Casimir inequalities for a spin-½ Heisenberg strip with three sites, one square and two pentagons per cell

Each cell n ∈ ℤ has spins aₙ, bₙ and cₙ of length ½ (ħ = 1), and

H = Σₙ [2 (aₙ·bₙ + aₙ·aₙ₊₁) + bₙ·cₙ + bₙ·cₙ₊₁ + cₙ·bₙ₊₁].

Bound the ground-state energy per cell, e, in exact rationals by adding angular momenta.

Bounds and percentage ranges are rounded outwards (lower ends down, upper ends up), but a fraction's decimal after ≈ is rounded to the nearest. The gap and percentages come from the printed bounds.

Averaged over n, let x = ⟨aₙ·bₙ⟩, y = ⟨aₙ·aₙ₊₁⟩, z = ⟨bₙ·cₙ⟩ and u = ⟨bₙ·cₙ₊₁ + cₙ·bₙ₊₁⟩/2, so that e = 2x + 2y + z + 2u. A block here is two groups of spins, with one coupling inside each and one between them. The pairs in a group of total length A add up to [A(A + 1) − Σs(s + 1)]/2, and groups of lengths A ≥ B have a scalar product in [−B(A + 1), AB]. A block's lowest level, averaged over its images under the lattice's symmetries, is a linear inequality on the means, and a linear program combines these.

Single bonds give x ≥ −3/4, y ≥ −3/4, z ≥ −3/4 and u ≥ −3/4, so e ≥ −3/2 − 3/2 − 3/4 − 3/2 = −21/4 = −5.25.

Blocks of three spins:
- a₁·(b₁ + a₂) ≥ −½×(1 + 1), so x + y ≥ −1 (the last optimum had −3/2).
- b₁·(a₁ + c₁) ≥ −½×(1 + 1), so x + z ≥ −1 (was −3/2).
- a₂·(a₁ + a₃) ≥ −½×(1 + 1), so y ≥ −1/2 (was −3/4).
- c₂·(b₁ + b₃) ≥ −½×(1 + 1), so u ≥ −1/2 (was −3/4).
Then e = (x + y) + (x + z) + y + 2u ≥ −1 − 1 − 1/2 − 1 = −7/2 = −3.5. An optimal point is x = −1/2, y = −1/2, z = −1/2, u = −1/2.

Blocks of four spins:
- a₂·(a₁ + b₂ + a₃) ≥ −½×(3/2 + 1), so x + 2y ≥ −5/4 (was −3/2).
- b₂·(c₁ + a₂ + c₂) ≥ −½×(3/2 + 1), so x + z + u ≥ −5/4 (was −3/2).
- b₂·(c₁ + a₂ + c₃) ≥ −½×(3/2 + 1), so x + 2u ≥ −5/4 (was −3/2).
- c₂·(b₁ + b₂ + b₃) ≥ −½×(3/2 + 1), so z + 2u ≥ −5/4 (was −3/2).
Then e = (x + 2y) + (2/3)(x + z + u) + (1/3)(x + 2u) + (1/3)(z + 2u) ≥ −5/4 − 5/6 − 5/12 − 5/12 = −35/12 ≈ −2.9167. An optimal point is x = −5/12, y = −5/12, z = −5/12, u = −5/12.

Blocks of five spins:
- b₂·(c₁ + a₂ + c₂ + c₃) ≥ −½×(2 + 1), so x + z + 2u ≥ −3/2 (was −5/3).
Then e = (x + 2y) + (x + z + 2u) ≥ −5/4 − 3/2 = −11/4 = −2.75. An optimal point is x = −1/4, y = −1/2, z = −3/4, u = −1/4. Such blocks of six gain nothing in x, y, z and u alone.

Bring in the uncoupled p = ⟨aₙ·cₙ₊₁ + cₙ·aₙ₊₁⟩/2, q = ⟨aₙ·cₙ⟩, r = ⟨cₙ·cₙ₊₁⟩ and t = ⟨cₙ·cₙ₊₂⟩, which must cancel in the end:
- With a₂ + b₂ of length 0 or 1, 2 (a₂ + b₂)·(c₁ + c₂ + c₃) + 5 a₂·b₂ is at least 0 − 15/4 = −15/4 or −5 + 5/4 = −15/4, so 5x + 2z + 4u + 4p + 2q ≥ −15/4.
- With c₁ + a₂ + c₂ + c₃ of length 0, 1 or 2, 4 b₂·(c₁ + a₂ + c₂ + c₃) + c₁·a₂ + c₁·c₂ + c₁·c₃ + a₂·c₂ + a₂·c₃ + c₂·c₃ is at least 0 − 3/2 = −3/2, −4 − 1/2 = −9/2 or −6 + 3/2 = −9/2, so 4x + 4z + 8u + 2p + q + 2r + t ≥ −9/2.
- With a₁ + a₂ of length 0 or 1, −2 c₁·(a₁ + a₂) + a₁·a₂ is at least 0 − 3/4 = −3/4 or −1 + 1/4 = −3/4, so y − 2p − 2q ≥ −3/4.
- With a₂ + c₂ of length 0 or 1, −2 c₁·(a₂ + c₂) + a₂·c₂ is at least 0 − 3/4 = −3/4 or −1 + 1/4 = −3/4, so −2p + q − 2r ≥ −3/4.
- c₁·c₂ ≤ ½×½, so r ≤ 1/4.
- c₁·c₃ ≤ ½×½, so t ≤ 1/4.
Then e = (9/10)(x + 2y) + (1/30)(5x + 2z + 4u + 4p + 2q) + (7/30)(4x + 4z + 8u + 2p + q + 2r + t) + (1/5)(y − 2p − 2q) + (1/10)(−2p + q − 2r) − (4/15)r − (7/30)t ≥ −9/8 − 1/8 − 21/20 − 3/20 − 3/40 − 1/15 − 7/120 = −53/20 = −2.65. An optimal point is x = −11/20, y = −7/20, z = −1/4, u = −3/10, p = 3/20, q = 1/20, r = 1/4, t = 1/4.

All two-group blocks of up to six among nine consecutive spins (ordered a₁, b₁, c₁, a₂, …), with 18 unknowns, give e ≥ −2.5552 from 16 inequalities, a separate certificate that is not printed. The uncoupled p, q, r and t were picked with hindsight, by trying subsets of the means in this program's certificate.

From above, take products of blocks in which two groups at full length are coupled to their least total spin. The projection theorem gives the moments, and a bond between blocks has their product. Periods of 1, 2 and 3 cells were searched.
- Single spins, repeated every two cells: point a₁, b₂, c₂ up and b₁, c₁, a₂ down. Then x = −1/4, y = −1/4, z = 1/4 and u = −1/4, so e ≤ −5/4 = −1.25.
- Pairs, repeated every cell: couple a₁ with b₁ to a singlet, so that ⟨a₁·b₁⟩ = −3/4; point c₁ up. Then x = −3/4, y = 0, z = 0 and u = 0, so e ≤ −3/2 = −1.5.
- Up to five spins, repeated every two cells: couple a₁ with a₂ to a singlet, so that ⟨a₁·a₂⟩ = −3/4; couple b₁ + b₂ (spin 1) with c₁ + c₂ (spin 1) to a singlet, so that, for example, ⟨b₁·c₁⟩ = −1/2. Then x = 0, y = (−3/4 + 0)/2 = −3/8, z = −1/2 and u = (−2×1/2 + 2×0)/4 = −1/4, so e ≤ −7/4 = −1.75.

Numerically, locally translation-invariant density matrices on 11 spins certify e ≥ −2.323 (1 s for the best cluster tried), and a matrix-product state of bond dimension 32 certifies e ≤ −2.217 (1 s). The gap between the rational bounds −2.5552 (from all two-group blocks) and −7/4 is 0.805, about 36% of |e| ≈ 2.217. By the numerical bounds, the rational lower bound's own error is 28 to 43% of that gap.

The matrix-product state has x = −0.2542, y = −0.3739, z = −0.2760, u = −0.3429, p = 0.0714, q = −0.0158, r = 0.1923 and t = 0.1728 (uncertified). Its excess over −53/20 is the sum of each inequality's slack times its multiplier:

inequality | slack | multiplier | product
x + 2y ≥ −5/4 | 0.2480 | 9/10 | 0.2232
5x + 2z + 4u + 4p + 2q ≥ −15/4 | 0.8094 | 1/30 | 0.0270
4x + 4z + 8u + 2p + q + 2r + t ≥ −9/2 | 0.3204 | 7/30 | 0.0748
y − 2p − 2q ≥ −3/4 | 0.2649 | 1/5 | 0.0530
−2p + q − 2r ≥ −3/4 | 0.2068 | 1/10 | 0.0207
r ≤ 1/4 | 0.0577 | 4/15 | 0.0154
t ≤ 1/4 | 0.0772 | 7/30 | 0.0180

These products, from the rounded means, add up to 0.4321.

With coupling J on the z and u bonds, e = 2x + 2y + Jz + 2Ju. Leaving out the uncoupled pairs, the inequalities above give:

J | optimal x, y, z, u | e ≥
0 to 1 | −3/4, −1/4, −1/4, −1/4 | −2 − (3/4)J
1 to 8 | −1/4, −1/2, −3/4, −1/4 | −3/2 − (5/4)J